Stretching zero-point energy of 3-methyl-1-butyne

Consider the 8 bonds to hydrogen of 3-methyl-1-butyne (SMILES C#CC(C)C), leaving out all other motion: 1 and 2 are C–H (1.102 Å, a = 1.94 Å⁻¹); 3 and 4 are C–H (1.102 Å, a = 1.94 Å⁻¹); 5 and 6 are C–H (1.100 Å, a = 1.93 Å⁻¹); 7 is C–H (1.106 Å, a = 1.98 Å⁻¹); 8 is C–H (1.073 Å, a = 1.87 Å⁻¹). With Δrᵢ a bond's extension and aᵢ its Morse parameter, let xᵢ = aᵢΔrᵢ ∈ ℝ, pᵢ = −i∂/∂xᵢ and yᵢ = 1 − exp(−xᵢ). Wilson's kinetic matrix and B3LYP/def2-SVP force constants, rounded and without couplings under 0.4%, give symmetric matrices g and f. In cm⁻¹, H = p·gp + y·fy, with

p·gp = 68.2(p₁² + p₂² + p₃² + p₄²) + 67.5(p₅² + p₆²) + 71.1p₇² + 63.4p₈² − 3.3(p₁p₃ + p₂p₄ + p₃p₅ + p₄p₆) − 3.2(p₁p₅ + p₂p₆),
y·fy = 35300(y₁² + y₂²) + 35200(y₃² + y₄²) + 36000(y₅² + y₆²) + 32300y₇² + 46300y₈² + 320(y₁y₅ + y₂y₆) + 300(y₃y₅ + y₄y₆).

Bound its lowest eigenvalue E. All claims are about this model, not about experiment.

Bounds, including any figure marked "at least", are rounded outwards (lower ones down, upper ones up); within lower bounds, ε and d·η/2 are rounded up, and the bonds' energies down. The percentages below come from the printed numbers.

Uncoupled, each bond would be a Morse oscillator with energy √(gᵢᵢfᵢᵢ) − gᵢᵢ/4, in all 2·1534.549 + 2·1532.350 + 2·1541.971 + 1497.656 + 1697.457 = 12412.853. Since |2gᵢⱼpᵢpⱼ| ≤ ε(gᵢᵢpᵢ² + gⱼⱼpⱼ²) for ε = |gᵢⱼ|/√(gᵢᵢgⱼⱼ), and likewise for f, paying for the cross terms leaves the shares (0.951, 0.951, 0.95, 0.95, 0.951, 0.951, 1, 1) of the gᵢᵢ and (0.995, 0.995, 0.995, 0.995, 0.99, 0.99, 1, 1) of the fᵢᵢ. So E ≥ 2·1493.1 + 2·1490.19 + 2·1496.5 + 1497.65 + 1697.45 = 12154.68, and with one quantum in bond 3 the next level is at least 15037.87.

Completing a square with any vector field F(x) gives p·gp ≥ div F − F·g⁻¹F. Take F = N(y − η) for a matrix N with diagonal d, so that div F = Σdᵢ(1 − yᵢ), and put η = f⁻¹d/2. What remains is a quadratic form, and

E ≥ tr N − d·η/2 whenever f − Nᵀg⁻¹N ⪰ 0.

For N = diag(1517.4, 1517.4, 1514.4, 1514.4, 1527.8, 1527.8, 1515.4, 1713.3) that matrix has the pivots 1500, 1500, 1070, 1070, 3.03, 3.03, 1.31, 0.365, and E ≥ 12347.9 − 130.68. The choice N = √(gf) makes the matrix vanish. Its trace is half the sum of the harmonic frequencies 3030.9, 3038.5, 3038.5, 3138.3, 3138.3, 3141.1, 3141.1, 3426.6, which before their rounding is at least 12546.709. It has d = (1551.33, 1551.33, 1549.12, 1549.12, 1558.53, 1558.53, 1515.43, 1713.31) and η = (0.0219, 0.0219, 0.0219, 0.0219, 0.0215, 0.0215, 0.0235, 0.0185), whose unrounded values give d·η/2 ≤ 134.952.

From above, take the product of exp(−bᵢ(1 − mᵢ)xᵢ + bᵢyᵢ), with b = (22.75, 22.75, 22.72, 22.72, 23.09, 23.09, 21.31, 27.02) and means ⟨y⟩ = m = (0.0219, 0.0219, 0.0219, 0.0219, 0.0215, 0.0215, 0.0235, 0.0185). Its energy is 6138.66 (kinetic) + 6139.60 (variances) + 135.17 (m·fm). Ritz's method multiplies it by polynomials in y. Each distance below is to the best opposite bound, 12411.770643 or 12411.770645, relative to the anharmonic correction 134.952.

method | bound | distance | time
N diagonal | ≥ 12217.22 | 144% | 20 ms
N on bonds that meet (20 entries) | ≥ 12411.757 | 0.010% | 20 ms
N full (64 entries) | ≥ 12411.757 | 0.010% | 9 ms
degree 0 (1 function) | ≤ 12413.5 | 1.3% | 40 ms
degree 2 (45 functions) | ≤ 12411.796 | 0.019% | 50 ms
degree 4 (495 functions) | ≤ 12411.770689 | 3.4×10⁻⁵% | 60 ms
degree 6 (3003 functions) | ≤ 12411.770645 | 1.5×10⁻⁶% | 200 ms

Temple's inequality, with the variance 0.002668 at degree 6 and the next level's bound 15037.87, gives E ≥ 12411.770643. That beats the full N. So 12411.770643 ≤ E ≤ 12411.770645 for 3-methyl-1-butyne, and the uncoupled value is too high by at least 1.0.

Forcing some entries of N to zero, and maximizing its trace again, shows what the 5 kinds of pair with the largest |NᵢⱼNⱼᵢ| are worth; the loss is the fall in the lower bound. Couplings are relative to the geometric mean of the diagonal, and the correlation of the y's is the Ritz state's.

pairs | bonds | in g | in f | correlation | loss
(1,3) (2,4) | C–H, C–H | −0.024 | 0 | −0.012 | 74
(3,5) (4,6) | C–H, C–H | −0.024 | 0.004 | −0.014 | 61
(1,5) (2,6) | C–H, C–H | −0.024 | 0.004 | −0.014 | 58
(1,2) | C–H, C–H | 0 | 0 | 0.000 | <0.3
(3,4) | C–H, C–H | 0 | 0 | −1×10⁻¹¹ | <0.3

For other masses, recalculate the full N, and the Ritz value at degree 6 with b and m adapted to the new g. A deuteron on bond 1 makes g₁₁ = 36.75 and 12006.693 ≤ E ≤ 12006.708. A deuteron on bond 3 makes g₃₃ = 36.75 and 12007.273 ≤ E ≤ 12007.288. A deuteron on bond 5 makes g₅₅ = 36.37 and 12004.591 ≤ E ≤ 12004.605. A deuteron on bond 7 makes g₇₇ = 38.34 and 12017.343 ≤ E ≤ 12017.357. A deuteron on bond 8 makes g₈₈ = 34.18 and 11963.744 ≤ E ≤ 11963.757. In this model deuterium therefore prefers bond 8 (C–H), by at least 40 cm⁻¹.

Gaps and ratios use the printed bounds unless stated. Intermediate decimals and uncertified values are each rounded from full precision. The final lower bound is from Temple's inequality.